Ground state of 5 logarithmic charges on the real line beside 1 fixed charge

5 classical unit charges move on the real line, with the pair energy −ln|x − x′|. Each also has the energy U(x) = x²/2 − 2x − 3 ln|x|, from a displaced harmonic trap and a charge 3 fixed at 0. Find the lowest energy E₀, and how many charges lie on each side of 0.

Bounds, including the cost of any other n, are rounded outwards (lower ones down, upper ones up). Gaps come from the printed bounds.

With the order fixed, and the number n of charges left of 0, every term is convex, so the energy lies above its tangent plane and a stationary point is that sector's minimum. Following Stieltjes, let y = Π(x − x_i). The force on x_i from the other mobile charges is y″/(2y′), and must equal U′ = x − 2 − 3/x. So xy″ + (−2x² + 4x + 6)y′ vanishes at all 5 zeros of y, and is a multiple of y. The leading power fixes the factor as −10x + λ, with λ still free.

Moving −10xy to the left leaves a tridiagonal eigenvalue problem for λ:
1 ↦ 10x
x ↦ 8x² + 4x + 6
x² ↦ 6x³ + 8x² + 14x
x³ ↦ 4x⁴ + 12x³ + 24x²
x⁴ ↦ 2x⁵ + 16x⁴ + 36x³
x⁵ ↦ 20x⁵ + 50x⁴
The leading minors of λ minus this matrix, by the three-term recursion, are
λ
λ² − 4λ − 60
λ³ − 12λ² − 140λ + 480
λ⁴ − 24λ³ − 140λ² + 2736λ + 2880
λ⁵ − 40λ⁴ + 100λ³ + 6704λ² − 20736λ − 115200
λ⁶ − 60λ⁵ + 800λ⁴ + 7104λ³ − 140816λ² + 25920λ + 2016000

The last has 6 real roots. Each gives a y with a different n, as isolating its zeros in interval arithmetic shows, so every sector is covered. Σx and E use the unrounded zeros.
λ | Σx | zeros | n | E, at least
−11.369 | 15.684 | 1.479, 2.292, 3.092, 3.931, 4.89 | 0 | −23.092004
−3.545 | 11.772 | −1.278, 1.886, 2.789, 3.687, 4.689 | 1 | −21.5344
4.745 | 7.627 | −1.67, −0.879, 2.361, 3.374, 4.443 | 2 | −16.6753
13.637 | 3.181 | −1.978, −1.233, −0.649, 2.92, 4.121 | 3 | −8.4898
23.175 | −1.588 | −2.245, −1.525, −0.961, −0.501, 3.645 | 4 | 3.1899
33.356 | −6.678 | −2.487, −1.784, −1.231, −0.775, −0.401 | 5 | 18.6569
Each sector attains its E, so −23.092004 ≤ E₀ ≤ −23.092003, with n = 0. Any other n costs at least 1.5 more. For n = 0, y ≈ x⁵ − 15.68x⁴ + 94.81x³ − 275.2x² + 381.8x − 201.5.

Cluster bounds, for comparison. Averaging over all subsets of m charges, E is 20/(m(m − 1)) times the mean energy of a subset in the weaker field tU, with t = (m − 1)/4. The same equation gives a subset's minimum. The last column is the gap per pair, relative to the unit coupling.
m | t | best positions | minimum | factor | lower bound | gap
2 | 1/4 | 1.916, 4.341 | −2.78867 | 10 | −27.887 | 48%
3 | 1/2 | 1.683, 3.091, 4.628 | −7.57462 | 10/3 | −25.249 | 22%
4 | 3/4 | 1.559, 2.58, 3.618, 4.786 | −14.35461 | 5/3 | −23.925 | 8.3%